Gap of an XYZ ferromagnet at its factorizing field on the stack of kagome layers

Spins ½ sit on the stack of kagome layers (each site has 4 in-plane bonds and 2 interlayer bonds). H sums a term h over the bonds: P + (1/2)Q on in-plane bonds and P + Q on interlayer bonds, where P projects on 3|↑↑⟩ − 4|↓↓⟩ and Q on the singlet. Bound the least nonzero level Δ in the limit of large tori.

All bounds are rounded outwards (lower ones down, upper ones up). The percentage width comes from the printed bounds.

In Pauli matrices, h = 3/8 − (73/200)XX′ + (23/200)YY′ + (1/8)ZZ′ − (7/100)(Z + Z′) on in-plane bonds and h = 1/2 − (49/100)XX′ − (1/100)YY′ − (7/100)(Z + Z′) on interlayer bonds. The two uniform products of |↑⟩ ± (√3/2)|↓⟩ have zero energy, and overlap by 1/7 per site.

Upper bounds. Call one ground state's spin 0 and the orthogonal spin 1. Then h on in-plane bonds gives 01 the energy 73/100 and 11 the energy 1/25, with amplitude 23/100 for 01 ↔ 10 and −2√3/25 for 01 ↔ 11; h on interlayer bonds gives 01 the energy 49/50 and 11 the energy 1/25, with amplitude −1/50 for 01 ↔ 10 and −2√3/25 for 01 ↔ 11. Waves of a few flips become orthogonal to both ground states on large tori. One flip spread evenly over all sites costs 4 × 24/25 + 2 × 24/25 = 144/25. The normalized uniform waves of one flip, two on in-plane bonds and two on interlayer bonds have the matrix [[144/25,−4√6/25,−4√3/25], [−4√6/25,44/5,0], [−4√3/25,0,196/25]], whose lowest level gives Δ ≤ 5.68. The best one-flip Bloch wave found gives Δ ≤ 4.39. Bloch waves of all configurations within 1 move of one flip (12 per cell, 0.02 s) give 4.348, and 99.1% of the best one's weight is on single flips. Allowing up to 4 moves gains nothing in the first 4 digits.

Lower bounds come from H² ≥ γH. In H², products of disjoint bonds are ≥ 0, and adjacent ones obey {h,h′} ≥ −c(h + h′), with c set by the worse parity sector of three spins:
in-plane then in-plane, on ↓↑↑, ↑↓↑, ↑↑↓, ↓↓↓: h + h′ = [[61,−25,0,−48], [−25,50,−25,0], [0,−25,61,−48], [−48,0,−48,128]]/100, {h,h′} = [[1800,−1525,2929,−4272], [−1525,1250,−1525,2400], [2929,−1525,1800,−4272], [−4272,2400,−4272,8192]]/10000, c = 0.1851 ≤ 0.186
in-plane then interlayer, on ↑↑↑, ↓↓↑, ↓↑↓, ↑↓↓: h + h′ = [[72,−48,0,−48], [−48,114,−50,0], [0,−50,75,−25], [−48,0,−25,89]]/100, {h,h′} = [[1296,−2064,1800,−1464], [−2064,3200,−2225,1777], [1800,−2225,1250,−1425], [−1464,1777,−1425,1600]]/5000, c = 0.1521 ≤ 0.153
interlayer then interlayer, on ↑↑↑, ↓↓↑, ↓↑↓, ↑↓↓: h + h′ = [[36,−24,0,−24], [−24,57,−25,0], [0,−25,50,−25], [−24,0,−25,57]]/50, {h,h′} = [[648,−1032,1200,−1032], [−1032,1600,−1425,1201], [1200,−1425,1250,−1425], [−1032,1201,−1425,1600]]/2500, c = 7/50
Also (1/2)h ≤ h² ≤ h on in-plane bonds and h² = h on interlayer bonds. So the weakest bonds, the in-plane ones, are left with γ = 1/2 − 6 × 0.186 − 4 × 0.153 ≈ −1.2, which proves nothing.

Knabe's argument squares the star of bonds at each site, which counts each adjacent pair once and each h² twice. The star of 6 has gap ≥ 0.675. Then each bond is left with γ = 0.675 + 0.675 − 1, and Δ ≥ 7/20.
The triangles of bonds have gap 111/100. Square each instead, correct the count of h², and pay c for the adjacent pairs left over. Then the weakest bonds, the interlayer ones, are left with γ = 1 − 8 × 0.153 − 2 × 0.14 ≈ −0.50, which proves nothing.

A semidefinite program instead splits H² − γH, sharing out its nearby products and each P and Q among clusters so that every cluster's operator is ≥ 0:
clusters added | shapes so far | unknown weights | Δ ≥ | seconds
three connected sites | 4 | 10 | fails (≈ −0.16) | 0.03
a site with its neighbours and all their mutual bonds | 5 | 24 | 0.945 | 0.2
loops of 3, 4 and 6 sites | 7 | 36 | 2.40 | 0.3
all connected sets of 4 | 19 | 122 | 2.43 | 0.4
all connected sets of 5 | 64 | 701 | 3.75 | 2
two loops with a common bond, up to 7 sites | 68 | 765 | 4.267 | 3
Without the products of disjoint bonds, the last row would give 0.945.

So 4.267 ≤ Δ ≤ 4.348, a width of 1.9% of the upper bound.